The equation of state of the ionic t–V model on the chain

Spinless fermions move on an infinite one-dimensional lattice with sites A and B in each cell. Each cell's bonds, with the far end's cell offset in brackets, are A–B, B–A(1). Each site has two bonds.

  H = Σ_bonds [−t T_ij + V n_i n_j] + Σ_sites ε n_i,

with T_ij = c†_i c_j + h.c. and n_i = c†_i c_i. Here t = 1 and V = 2; ε = 0.25 on A; ε = −0.25 on B. Let e(n) be the ground-state energy per site at n fermions per site. What do bounds on it prove about the chemical potential, the charge gap at n = 1/2 and phase separation?

Bounds are rounded outwards (lower ones down, upper ones up), and the lines' intercepts down; a tiny safety margin can shift even round values. Percentages come from the printed numbers.

Lower bounds come from Anderson's argument. In a symmetry-averaged state equivalent terms have equal means, so one cell of H − μ Σ n_i has the same mean as any cluster operator h with the same total coefficient for each type of term. That mean is at least the lowest level of h over all particle numbers. The coefficients are optimized on the sites A0 B0 A1 B1 A2 B2, and then on A0 B0 A1 B1 A2 B2 A3 B3 A4 B4 A5 B5 A6, there with T_ij and n_i n_j allowed on further pairs, in 4 s a point. Sites are named by position, so B1 is site B of cell 1. Upper bounds are from matrix-product states of bond dimension up to 56. The gap between the two is given relative to the energy that the upper bound gains over uncorrelated sites, filled at random so as to minimize just the on-site terms.

At n = 1/2, with sites numbered from 1 as listed, the coefficients on six sites, at μ = 1.55, round to
  h = −0.06 T_12 − 0.41 T_23 − 0.67 T_34 − 0.61 T_45 − 0.25 T_56 + 0.19 n_1 n_2 + 0.78 n_2 n_3 + 1.33 n_3 n_4 + 1.14 n_4 n_5 + 0.56 n_5 n_6 − 0.08 n_1 − 0.67 n_3 − 0.55 n_5 − 0.35 n_2 − 1.38 n_4 − 0.07 n_6.
With 0, 1, 2, … fermions the lowest levels are about 0.00, −2.01, −2.466, −2.480, −2.37, −1.28, 0.90. The proved minimum gives e ≥ [−2.4802 + 1.55]/2 = −0.4651.

The table's other lower bounds, including all those on 13 sites, come from separate certificates that are not shown. Unless stated otherwise, what follows uses the better lower bound in each row. Each certificate holds at every density, as a line of slope μ below e(n).
n | lower bound, 6 sites | lower bound, 13 sites | upper bound | uncorrelated sites | gap | the better bound's line
1/6 | −0.3360 | −0.3216 | −0.3182 | −0.0417 | 1.2% | −0.0431 − 1.671n
1/4 | −0.4574 | −0.4450 | −0.4398 | −0.0625 | 1.4% | −0.148 − 1.188n
1/3 | −0.5461 | −0.5172 | −0.5106 | −0.0833 | 1.5% | −0.3646 − 0.458n
3/8 | −0.5510 | −0.5274 | −0.5204 | −0.0938 | 1.6% | −0.5173 − 0.027n
1/2 | −0.4651 | −0.4460 | −0.4456 | −0.1250 | 0.12% | −1.4265 + 1.961n
2/3 | 0.1206 | 0.1500 | 0.1561 | 0.5833 | 1.4% | −2.828 + 4.467n
3/4 | 0.5426 | 0.5554 | 0.5602 | 0.9375 | 1.3% | −3.3409 + 5.195n
5/6 | 0.9974 | 1.0120 | 1.0151 | 1.2917 | 1.1% | −3.7164 + 5.674n
7/8 | 1.2479 | 1.2533 | 1.2553 | 1.4688 | 0.94% | −3.8821 + 5.869n
Exactly, e(0) = 0 and e(1) = 2.

Since e is convex, its slopes on either side of n lie between those of any chords to a lower and a higher density. The best chords give:
  n = 1/6: μ ≥ (−0.3216 − 0)/(1/6) ≥ −1.93 and μ ≤ (−0.4398 + 0.3216)/(1/12) ≤ −1.41
  n = 1/4: μ ≥ (−0.4450 + 0.3182)/(1/12) ≥ −1.53 and μ ≤ (−0.5106 + 0.4450)/(1/12) ≤ −0.78
  n = 1/3: μ ≥ (−0.5172 + 0.4398)/(1/12) ≥ −0.93 and μ ≤ (−0.5204 + 0.5172)/(1/24) ≤ −0.07
  n = 3/8: μ ≥ (−0.5274 + 0.5106)/(1/24) ≥ −0.41 and μ ≤ (−0.4456 + 0.5274)/0.125 ≤ 0.66
  n = 1/2: μ ≥ (−0.4460 + 0.5204)/0.125 ≥ 0.59 and μ ≤ (0.1561 + 0.4460)/(1/6) ≤ 3.62
  n = 2/3: μ ≥ (0.1500 + 0.4456)/(1/6) ≥ 3.57 and μ ≤ (0.5602 − 0.1500)/(1/12) ≤ 4.93
  n = 3/4: μ ≥ (0.5554 − 0.1561)/(1/12) ≥ 4.79 and μ ≤ (1.0151 − 0.5554)/(1/12) ≤ 5.52
  n = 5/6: μ ≥ (1.0120 − 0.5602)/(1/12) ≥ 5.42 and μ ≤ (1.2553 − 1.0120)/(1/24) ≤ 5.84
  n = 7/8: μ ≥ (1.2533 − 1.0151)/(1/24) ≥ 5.71 and μ ≤ (2 − 1.2533)/0.125 ≤ 5.98
The charge gap at n = 1/2, the jump of the slope, is at most 3.62 − 0.59 = 3.03. Chords cannot show that it is positive.

If two densities coexist, e is linear between them. That rules out these pairs, and any that enclose them:
  0 and 1/4: mixed with weights 1/3 and 2/3, they have energy at least −0.2967, but e(1/6) ≤ −0.3182;
  1/6 and 1/3: mixed with weights 1/2 and 1/2, they have energy at least −0.4194, but e(1/4) ≤ −0.4398;
  1/4 and 3/8: mixed with weights 1/3 and 2/3, they have energy at least −0.5000, but e(1/3) ≤ −0.5106;
  1/3 and 1/2: mixed with weights 3/4 and 1/4, they have energy at least −0.4994, but e(3/8) ≤ −0.5204;
  3/8 and 2/3: mixed with weights 4/7 and 3/7, they have energy at least −0.2371, but e(1/2) ≤ −0.4456;
  1/2 and 3/4: mixed with weights 1/3 and 2/3, they have energy at least 0.2216, but e(2/3) ≤ 0.1561;
  2/3 and 5/6: mixed with weights 1/2 and 1/2, they have energy at least 0.5810, but e(3/4) ≤ 0.5602;
  3/4 and 7/8: mixed with weights 1/3 and 2/3, they have energy at least 1.0206, but e(5/6) ≤ 1.0151;
  5/6 and 1: mixed with weights 3/4 and 1/4, they have energy at least 1.2590, but e(7/8) ≤ 1.2553.

At a given μ the density minimizes e − μn. A line a + sn and a trial value Φ of e − μn then require a + (s − μ)n ≤ Φ.
  At μ = 0 the state with n = 3/8 reaches −0.5204, so n ≥ (−0.5204 + 0.3646)/(−0.458) ≥ 0.34 and n ≤ (−0.5204 + 1.4265)/1.961 ≤ 0.47.
  At μ = 1.5 the state with n = 1/2 reaches −1.1956, so n ≥ (−1.1956 + 0.5173)/(−0.027 − 1.5) ≥ 0.44 and n ≤ (−1.1956 + 1.4265)/(1.961 − 1.5) ≤ 0.51.
  At μ = 3 the state with n = 1/2 reaches −1.9456, so n ≥ (−1.9456 + 1.4265)/(1.961 − 3) ≥ 0.49 and n ≤ (−1.9456 + 2.8280)/(4.467 − 3) ≤ 0.61.
  At μ = 4.5 the state with n = 2/3 reaches −2.8439, so n ≥ (−2.8439 + 1.4265)/(1.961 − 4.5) ≥ 0.55 and n ≤ (−2.8439 + 3.3409)/(5.195 − 4.5) ≤ 0.72.